Replacing the long-range repulsion in a C₁₀H₁₀ non-Kekulé diradical with one hexagon by a short-range lower bound

The molecule is C₁₀H₁₀, with the SMILES [CH2]C1=CC(=C)C=C([CH2])C1=C. Its 10 carbons, numbered in that order, have one π orbital each, and the 10 bonds are 1–2–3–4–5, 6–7–8, 9–10, 2–9, 4–6 and 7–9. The Hamiltonian is H = −t Σ hᵢⱼ + U Σ nᵢ↑nᵢ↓ + Σ Vᵢⱼ(nᵢ − 1)(nⱼ − 1), where hᵢⱼ = Σσ (c†ᵢσ cⱼσ + h.c.) hops along a bond. Here t = 2.4 eV and U = 11.13 eV. The geometry is idealized as flat, with bonds of 1.4 Å, regular rings and radial bonds from the rings. The last sum has each pair of atoms once. At r Å apart, Vᵢⱼ is the Mataga–Nishimoto form U/(1 + Ur/14.4) rounded to 0.01 eV, which at the shortest distances gives 5.35 eV at 1.40 Å, 3.87 eV at 2.425 Å and 3.52 eV at 2.80 Å.

E₀ is the lowest energy of this finite Pariser–Parr–Pople model with 10 π electrons. How much of the repulsion can a short-range model keep, while staying below it as an operator?

Bounds are rounded outwards (lower ones down, upper ones up), and the uniform repulsion W is rounded down. Errors come from the printed numbers.

Up to one-body terms the repulsion is ½Σᵢⱼ Vᵢⱼnᵢnⱼ, with Vᵢᵢ = U. Its rows for inequivalent atoms are:
atom 1: 11.13, 5.35, 3.87, 2.88, 2.34, 2.62, 2.88, 2.34, 3.87, 3.52
atom 2: 5.35, 11.13, 5.35, 3.87, 2.88, 3.52, 3.87, 2.88, 5.35, 3.87
atom 3: 3.87, 5.35, 11.13, 5.35, 3.87, 3.87, 3.52, 2.62, 3.87, 2.88
atom 4: 2.88, 3.87, 5.35, 11.13, 5.35, 5.35, 3.87, 2.88, 3.52, 2.62
atom 5: 2.34, 2.88, 3.87, 5.35, 11.13, 3.87, 2.88, 2.34, 2.62, 2.09
atom 9: 3.87, 5.35, 3.87, 3.52, 2.62, 3.87, 5.35, 3.87, 11.13, 5.35
atom 10: 3.52, 3.87, 2.88, 2.62, 2.09, 2.88, 3.87, 3.52, 5.35, 11.13

Put xᵢ = nᵢ − 1, so that Σxᵢ = 0; all eigenvalues below are on such neutral vectors. If V − W is positive semidefinite on them, dropping ½x·(V − W)x can only lower the energy. This is Onsager's argument, and it leaves the repulsion W and a one-body potential. The simpler model's ground state, tried in the full H, also gives an upper bound. A uniform on-site W can be as large as V's least eigenvalue, 4.491 eV, whose charge pattern is (0.12, −0.44, 0.29, −0.32, 0.05, 0.29, −0.44, 0.12, 0.51, −0.19). With W = 4.49 eV, the dropped term's mean in H's numerical ground state is spread over V's eigenvectors as follows.

eigenvalue v | ⟨x²⟩ along it | ½(v − 4.49)⟨x²⟩
4.491 | 0.5384 | 0.0003
4.949 | 0.4666 | 0.107
5.060 | 0.4668 | 0.133
6.038 | 0.3679 | 0.285
6.618 | 0.2558 | 0.272
7.296 | 0.2334 | 0.327
7.815 | 0.1660 | 0.276
11.632 | 0.0749 | 0.267
12.689 | 0.0801 | 0.328

A small semidefinite program then chooses, for each of three ranges, a W that is positive semidefinite on neutral vectors and makes that mean nearly least, and V − W ⪰ 0 is checked exactly after rounding. The table has one entry of each symmetry class where some W isn't 0.

atom or pair | V | W on-site | W up to one bond | W up to two bonds
1 | 11.13 | 6.70 | 7.45 | 7.50
2 | 11.13 | 3.63 | 6.09 | 6.91
3 | 11.13 | 5.61 | 5.97 | 7.39
4 | 11.13 | 3.91 | 6.61 | 7.04
5 | 11.13 | 6.82 | 6.59 | 8.52
9 | 11.13 | 4.39 | 6.09 | 6.47
10 | 11.13 | 5.28 | 5.77 | 6.37
1–2 | 5.35 | 0 | 1.23 | 1.63
2–3 | 5.35 | 0 | 0.65 | 1.49
2–9 | 5.35 | 0 | 0.80 | 1.24
3–4 | 5.35 | 0 | 0.96 | 1.55
4–5 | 5.35 | 0 | 1.24 | 2.23
9–10 | 5.35 | 0 | 0.55 | 0.91
1–3 | 3.87 | 0 | 0 | 0.72
1–9 | 3.87 | 0 | 0 | 0.26
2–4 | 3.87 | 0 | 0 | 0.11
2–7 | 3.87 | 0 | 0 | 0.21
2–10 | 3.87 | 0 | 0 | 0.25
3–5 | 3.87 | 0 | 0 | 1.05
3–6 | 3.87 | 0 | 0 | 0.36
3–9 | 3.87 | 0 | 0 | 0.23

Each interacting model's energy is certified by Barta's inequality in Lieb's cone of spin-reflection-positive states, in about 0.2 s. The best determinant found, with Sᶻ = 1, gives −15.550 eV, which is 1.466 eV above the last row's upper bound. Errors are measured from that bound, as shares of this correlation energy.

W | largest eigenvalue of V − W | dropped term's mean in H's state | Σ⟨nᵢ↑nᵢ↓⟩ in the simpler model | E₀ ≥ | E₀ ≤ | lower bound's error
none (Hartree) | 12.69 | 7.946 | degenerate | −27.944 | – | 745%
uniform on-site | 8.20 | 1.995 | 1.57 | −19.285 | −16.690 | 155%
on-site | 7.51 | 1.399 | 1.47 | −18.576 | −16.828 | 106%
up to one bond | 5.10 | 0.622 | 1.40 | −17.678 | −16.970 | 45%
up to two bonds | 3.12 | 0.334 | 1.36 | −17.364 | −17.001 | 24%
all of V | 0.00 | 0.000 | 1.32 | −17.017 | −17.016 | –

Cutting V off in the fluctuations x, while keeping the one-body potential, isn't safe. Taking U alone or U and the bonds' Vᵢⱼ as W leaves least eigenvalues of −6.64 and −7.75 eV in V − W, and gives energies of about −11.741 and −17.010 eV, both above E₀.